Counting the vibrational levels of ¹²⁷I⁻–²²Ne

Let ρ = r/(4.3 Å) > 0 be the scaled separation in ¹²⁷I⁻–²²Ne, and u = 1/ρ. Without rotation, in cm⁻¹,

H = −B d²/dρ² + V, B = 0.04865, V = −97.9u⁴ + 221u⁶ − 842.5u⁸ + 1029.6u¹⁰ − 460.9u¹² + 78u¹⁴.

B belongs to the reduced mass 18.74 daltons. V was fitted to counterpoise-corrected CCSD(T) energies in a diffuse triple-zeta basis from 3.7 to 7.9 Å (rms error 0.1% of the depth), so its coefficients are not the true long-range constants. The rounded numbers define H, whose continuum starts at 0.

Bound the number N of negative eigenvalues, and the scattering length of this model. All claims are about this model, not about experiment.

Bounds on the scattering length, and figures marked "at least" or "at most", are rounded outwards (lower ones down, upper ones up).

The substitution ψ(ρ) = ρφ(u) turns ⟨H⟩/B into ∫(φ′² + qφ²)du, where bound states have φ(0) = 0, and

q = V/(Bu⁴) ≈ −2012 + 4543u² − 17320u⁴ + 21160u⁶ − 9474u⁸ + 1603u¹⁰.

The long tail is now a finite well, since q ≥ 0 beyond u ≈ 1.13900. Bargmann's bound is the integral of u|q| over that well, about 1305.33 − 1911.38 + 6302.07 − 7493.63 + 3481.53 − 636.98 = 1046.94, so N ≤ 1046.

The curve Au⁶ − Cu⁴ is solvable at zero energy, by u·exp(−√(A/B)u²/2) times Laguerre polynomials, and gains a level each time C/√(AB) passes 3, 7, 11, …. It lies under V for A = 100 and C = 177.6, as 79.7 + 121u² − 842.5u⁴ + 1029.6u⁶ − 460.9u⁸ + 78u¹⁰ ≥ 0. Then C/√(AB) = 80.52, so N ≤ 20.

By Sturm's oscillation theorem, N is the number of nodes of the solution of φ″ = qφ that decays into the repulsive wall; it need not vanish at u = 0. Enclose q between staircases and integrate from a point beyond which q ≥ 0. The higher staircase, started with φ = 0, raises H and can only lose nodes. The lower one, started with φ′ = 0, can only gain them. On 4 steps of 0.29, with the phase 0.29√(−q) of each step in units of π:

u | q at most | phase | nodes so far | q at least | phase | nodes so far
1.16 to 0.87 | 330 | – | 0 | −2030 | 4.16 | 4
0.87 to 0.58 | −1750 | 3.86 | 4 | −2080 | 4.21 | 8
0.58 to 0.29 | −1640 | 3.74 | 7 | −1760 | 3.87 | 12
0.29 to 0 | −1740 | 3.85 | 11 | −2020 | 4.15 | 16

These staircases give 11 ≤ N ≤ 16. Once the two counts agree, no level crosses zero between the staircases, and the scattering length −4.3φ′(0)/φ(0) Å lies between theirs. Starting from u = 1.4:

steps | N | scattering length (Å) | time
16 | 14 to 15 | no bound | 50 ms
64 | 14 to 15 | no bound | 200 ms
256 | 15 | [282, 884] | 10 ms
1024 | 15 | [402, 502] | 60 ms
4096 | 15 | [435, 460] | 200 ms
16384 | 15 | [444.4, 450.3] | 900 ms

So ¹²⁷I⁻–²²Ne has exactly 15 vibrational levels in this model. Bargmann's integral is 69.8 times that, and the solvable curve has 5 too many. The semiclassical count, the integer part of ∫√(−q)du/π + 1/4 = 15.130, is right. Gribakin and Flambaum's estimate of the length is −192.894 tan 14.6298890π = 446.18 Å, which is not excluded. Some other isotopes, with 16384 steps:

pair | B | semiclassical | N | scattering length (Å)
¹²⁷I⁻–²⁰Ne | 0.05279 | 14.53 | 14 | [−20.43, −19.57]
¹²⁷I⁻–²¹Ne | 0.05062 | 14.84 | 14 | [−338.9, −335.2]

Gaps and ratios use the printed bounds unless stated. Intermediate decimals and uncertified values are each rounded from full precision.